A one-dimensional complex ABCD with contact forces

The real line holds one particle A of mass 1 and charge −1, one particle B of mass 9 and charge 1, one particle C of mass 1 and charge 1 and one particle D of mass 3 and charge 3. H = Σpᵢ²/2mᵢ + Σgᵢⱼδ(xᵢ − xⱼ) over six pairs (ħ = 1), with the charges' products g(AB) = −1, g(AC) = −1, g(AD) = −3, g(BC) = 1, g(BD) = 3 and g(CD) = 3. Is ABCD stable, and where is the bottom E of its spectrum?

Decimal bounds are rounded outwards (lower ones down, upper ones up). Percentages come from the printed bounds.

A pair of reduced mass μ has the cusp exp(−κ|x|), with κ = −μg: κ(AB) = 1 × 9/10 = 9/10, κ(AC) = 1 × 1/2 = 1/2, κ(AD) = 3 × 3/4 = 9/4, κ(BC) = −1 × 9/10 = −9/10, κ(BD) = −3 × 9/4 = −27/4 and κ(CD) = −3 × 3/4 = −9/4. So AB is bound at −½ × 9/10 × 1 = −9/20, AC is bound at −½ × 1/2 × 1 = −1/4 and AD is bound at −½ × 9/4 × 3 = −27/8.

Hall–Post: the internal kinetic energy is the sum of the pairs' relative ones with weights (mᵢ + mⱼ)/14, and each weight divides that pair's energy. Dropping the BC, BD and CD repulsion leaves E ≥ −(9/20)/(5/7) − (1/4)/(1/7) − (27/8)/(2/7) = −5677/400 = −14.1925.

Barta: E is at least the least Hψ/ψ of any positive ψ. The product ψ of the six cusps cancels every δ, and decays in each gap at the rate a = Σκ of the pairs spanning it. With vᵢ = −∂ᵢ ln ψ/mᵢ, the twelve orderings up to reflection have
ordering | a | v | Hψ/ψ = −Σ½mv²
ABCD | 73/20, −49/10, −27/4 | −73/20, 19/20, 37/20, −9/4 | −8011/400
ABDC | 73/20, −49/10, −53/20 | −73/20, 19/20, −3/4, −53/20 | −6031/400
ACBD | 73/20, 0, −27/4 | −73/20, 73/20, 3/4, −9/4 | −9379/400
ACDB | 73/20, 0, −27/4 | −73/20, 73/20, 9/4, −3/4 | −9379/400
ADBC | 73/20, −38/5, −53/20 | −73/20, 15/4, −11/20, −53/20 | −13051/400
ADCB | 73/20, −38/5, −27/4 | −73/20, 15/4, −17/20, −3/4 | −12259/400
BACD | −27/4, −49/10, −27/4 | 3/4, −37/20, 37/20, −9/4 | −5419/400
BADC | −27/4, −49/10, −53/20 | 3/4, −37/20, −3/4, −53/20 | −3439/400
BCAD | −27/4, −38/5, −27/4 | 3/4, 17/20, −17/20, −9/4 | −4339/400
BDAC | −27/4, 0, −53/20 | 3/4, −9/4, 53/20, −53/20 | −6859/400
CABD | −53/20, 0, −27/4 | 53/20, −53/20, 3/4, −9/4 | −6859/400
CBAD | −53/20, −38/5, −27/4 | 53/20, 11/20, −17/20, −9/4 | −5131/400
The least value, in ADBC, proves E ≥ −13051/400 = −32.6275. The rate between AD and BC is −38/5, so ψ is not normalizable and is no trial state.

The v need not be a gradient. Squaring ∂ᵢ + mᵢvᵢ proves E ≥ −max Σ½mv² whenever the separation speeds of two neighbours, before and after their exchange, add up to at least −2g: 2 for AB, 2 for AC, 6 for AD, −2 for BC, −6 for BD and −6 for CD. The optimum rounds to this, with v reversed and negated in mirror images.
ordering | v | Σ½mv²
ABCD | −2.35, 0.18, 0.84, −0.05 | 3.2636
ABDC | −2.73, 0.3, 0, 0 | 4.13145
ACBD | −2.03, 2.04, 0, 0 | 4.14125
ACDB | −2.02, 2.03, 0.01, 0 | 4.1008
ADBC | −2.5, 0.83, 0, 0 | 4.15835
ADCB | −2.41, 0.8, −0.05, 0 | 3.8653
BACD | −0.22, −0.52, 2.47, 0.01 | 3.4036
BADC | −0.31, −1.34, 1.37, 0 | 4.1456
BCAD | −0.03, −1.01, −1.82, 1.04 | 3.7927
BDAC | 0, −0.91, 2.38, 0.34 | 4.13215
CABD | −0.56, −2.63, 0.35, 0 | 4.1665
CBAD | 0, −0.32, −1.3, 1.37 | 4.12115
In ADBC, for instance, AD has 3.33 + 2.67 = 6 with DABC, DB has −0.83 − 0.3 = −1.13 with ABDC and BC has 0 + 0.05 = 0.05 with ADCB. Hence E ≥ −4.1665.

For an upper bound, let the rate in a gap depend freely on the two groups that it separates: a = 2.3 for A–BCD, 0.01 for B–ACD, 0.01 for C–ABD, 2.2 for D–ABC, 2.3 for AB–CD, 2.3 for AC–BD and 0.01 for AD–BC.
ordering | probability, rounded to sum to 1 | v | Σ½mv² | contacts Σga
ABCD | under 0.0001 | −2.3, 0, 0.1, 11/15 | 3.457 | −2.3 + 2.3 + 6.6 = 6.6
ABDC | 0.0007 | −2.3, 0, 229/300, 0.01 | 3.519 | −2.3 + 6.9 + 0.03 = 4.63
ACBD | under 0.0001 | −2.3, 0, 1/90, 11/15 | 3.452 | −2.3 + 2.3 + 6.6 = 6.6
ACDB | 0.0007 | −2.3, 0, 229/300, 1/900 | 3.519 | −2.3 + 6.9 + 0.03 = 4.63
ADBC | 0.1637 | −2.3, 229/300, 0, 0.01 | 3.519 | −6.9 + 0.03 + 0.01 = −6.86
ADCB | 0.1637 | −2.3, 229/300, 0, 1/900 | 3.519 | −6.9 + 0.03 + 0.01 = −6.86
BACD | 0.0008 | −1/900, −2.29, 0.1, 11/15 | 3.434 | −0.01 − 2.3 + 6.6 = 4.29
BADC | 0.1637 | −1/900, −2.29, 229/300, 0.01 | 3.496 | −0.01 − 6.9 + 0.03 = −6.88
BCAD | 0.1711 | −1/900, 0, −2.19, 11/15 | 3.205 | 0.01 − 0.01 − 6.6 = −6.6
BDAC | 0.1637 | −1/900, −229/300, 2.29, 0.01 | 3.496 | 0.03 − 6.9 − 0.01 = −6.88
CABD | 0.0008 | −0.01, −2.29, 1/90, 11/15 | 3.429 | −0.01 − 2.3 + 6.6 = 4.29
CBAD | 0.1711 | −0.01, 0, −2.19, 11/15 | 3.205 | 0.01 − 0.01 − 6.6 = −6.6
The unrounded entries give E ≤ −3.3406, and sums of 3, 8 and 24 such functions give −3.3628, −3.3697 and −3.3742 (0.54 s).

Against E ≤ −27/8, the energy of separated fragments, relative gaps are 321% for Hall–Post, 867% for Barta and 23% for the unrounded v, whose bound is −4.1493 (10 ms). Dropping the BC repulsion lowers that to −4.152. Dropping the BD repulsion lowers that to −4.425. Dropping the CD repulsion lowers that to −4.346.

The same bound on the fragments gives thresholds of at least −4.1027 for C + ABD, at least −3.4308 for B + ACD, −27/8 for AD + BC, at least −0.7040 for D + ABC, −9/20 for AB + CD, −1/4 for AC + BD and 0 for A + BCD. The upper bound is not below the value for C + ABD, so stability is left open.